He⁺ in a hard sphere with an electric field and a magnetic field

In atomic units and without spin, H = ½(p + A)² − 2/r + 2z, with A = 2(−y, x, 0), in the continuum ball r < 2, with ψ = 0 at its wall. Enclose E, the lowest level with L_z = 0. Levels are counted within that sector.

Bounds are rounded outwards (lower ones and floors down, upper ones up). Gaps come from the printed numbers.

Split off U = 2z + 2(x² + y²), which is at least −4 in the ball. The rest, including 2L_z, separates, and local energies bound its first levels:
level | orbital | at least | with U = −4
1 | 1s | −1.934 | −5.934
2 | 2p | 0.574 | −3.426
3 | 2s | 1.680 | −2.320
4 | 3d | 2.485 | −1.515
5 | 4f | 4.572 | 0.572
6 | 3p | 5.046 | 1.046

Try f = (2 − r)Y(0, 0), where Y(ℓ, m) are normalized spherical harmonics with Condon–Shortley signs.
  zY(0, 0) = r[(√3/3)Y(1, 0)], and ⟨r⟩ = 1.
  (x² + y²)Y(0, 0) = r²[(2/3)Y(0, 0) − (2√5/15)Y(2, 0)], and ⟨r²⟩ = 8/7.
With ⟨½p²⟩ = 5/4 and ⟨1/r⟩ = 5/4, E ≤ 1.25 − 2.5 + 32/21 ≤ 0.274, and the variance is 8.554. Temple's bound E ≥ ⟨H⟩ − variance/(ρ − ⟨H⟩) needs a floor ρ under level 2 but above ⟨H⟩, and −3.426 is too low.

To raise it, replace U by sU − 4(1 − s), so that every level rises with s. A floor ρ for one level then stays valid at larger s. There, each negative root of (H − ρ)v = μ(H − ρ)²v in a basis gives a floor ρ + 1/μ for one of the levels below (Lehmann). With 105 polynomials, and each s chosen beforehand from their Ritz values:
s | floor used | new floors, from level 1 | seconds, given the matrices
0.05 | 1.046 for level 6 | −5.697, −3.178, −2.027, −1.235, 0.861 | 0.005
0.4 | 0.861 for level 5 | −4.102, −1.646, 0.001, 0.732 | 0.004
0.5 | 0.732 for level 4 | −3.664, −1.261, 0.573 | 0.005
1 | 0.573 for level 3 | −1.583, 0.473 | 0.003
With ρ = 0.473 as the floor for level 2, the single function f gives about 0.2738 − 8.554/0.1992, so E ≥ −43. Four orthogonal functions, each normalized, do better:
function | row of H | row of H² | coefficient
(2 − r)Y(0, 0) | 0.27, 2.33, 1.23, −0.82 | 8.63, 10.35, 3.83, −4.65 | 5
(2 − r)(r − 1)Y(0, 0) | 2.33, 3.53, 0.82, −0.87 | 10.35, 38.04, 9.00, −10.95 | −1
r(2 − r)Y(1, 0) | 1.23, 0.82, 2.21, 1.33 | 3.83, 9.00, 14.60, 7.55 | −2
r²(2 − r)Y(2, 0) | −0.82, −0.87, 1.33, 4.94 | −4.65, −10.95, 7.55, 44.24 | 1
That mixture has ⟨H⟩ ≈ −32.34/31 ≈ −1.04, ⟨H²⟩ ≈ 157.53/31 ≈ 5.08 and variance 4.00, so −3.7 ≤ E ≤ −1.0.

Lehmann's lower bound is Temple's for the best mixture. Here it and Ritz's upper bound use polynomials in r, x, y and z that vanish at the wall, and Δ ≈ 2.06 is the distance to level 2.
degree | functions | Lehmann from 0.473 | Ritz | gap/Δ | seconds, given the matrices
1 | 1 | −43 | 1 | 21 | 0.003
2 | 3 | −4.0 | −1.1 | 1.4 | 0.005
3 | 6 | −2.08 | −1.50 | 0.28 | 0.003
4 | 10 | −1.613 | −1.572 | 0.020 | 0.003
5 | 15 | −1.5852 | −1.5810 | 0.0020 | 0.003
7 | 28 | −1.582692 | −1.582603 | 4.3e-5 | 0.003
9 | 45 | −1.58263092 | −1.58263018 | 3.6e-7 | 0.004
The first floor, −3.426, is below E itself.

The best function has ⟨z⟩ ≈ −0.298 (f has 0) and ⟨x² + y²⟩ ≈ 0.284 (f has 0.762), and its largest weights are 0.87927 on Y(0, 0), 0.09513 on Y(1, 0), 0.02205 on Y(2, 0), 0.00308 on Y(3, 0) and 4.2e-4 on Y(4, 0) (uncertified).

Scaling the applied fields:
factor | steps in s | level 2's floor before | after | lower | upper
0.1 | 1 | 0.174 | 0.571 | −1.92849 | −1.92848
0.3 | 1 | −0.626 | 0.389 | −1.89291 | −1.89290
0.7 | 3 | −2.226 | 0.504 | −1.73848 | −1.73847
1 | 4 | −3.426 | 0.473 | −1.58264 | −1.58263
1.3 | 5 | −4.626 | 0.453 | −1.42190 | −1.42189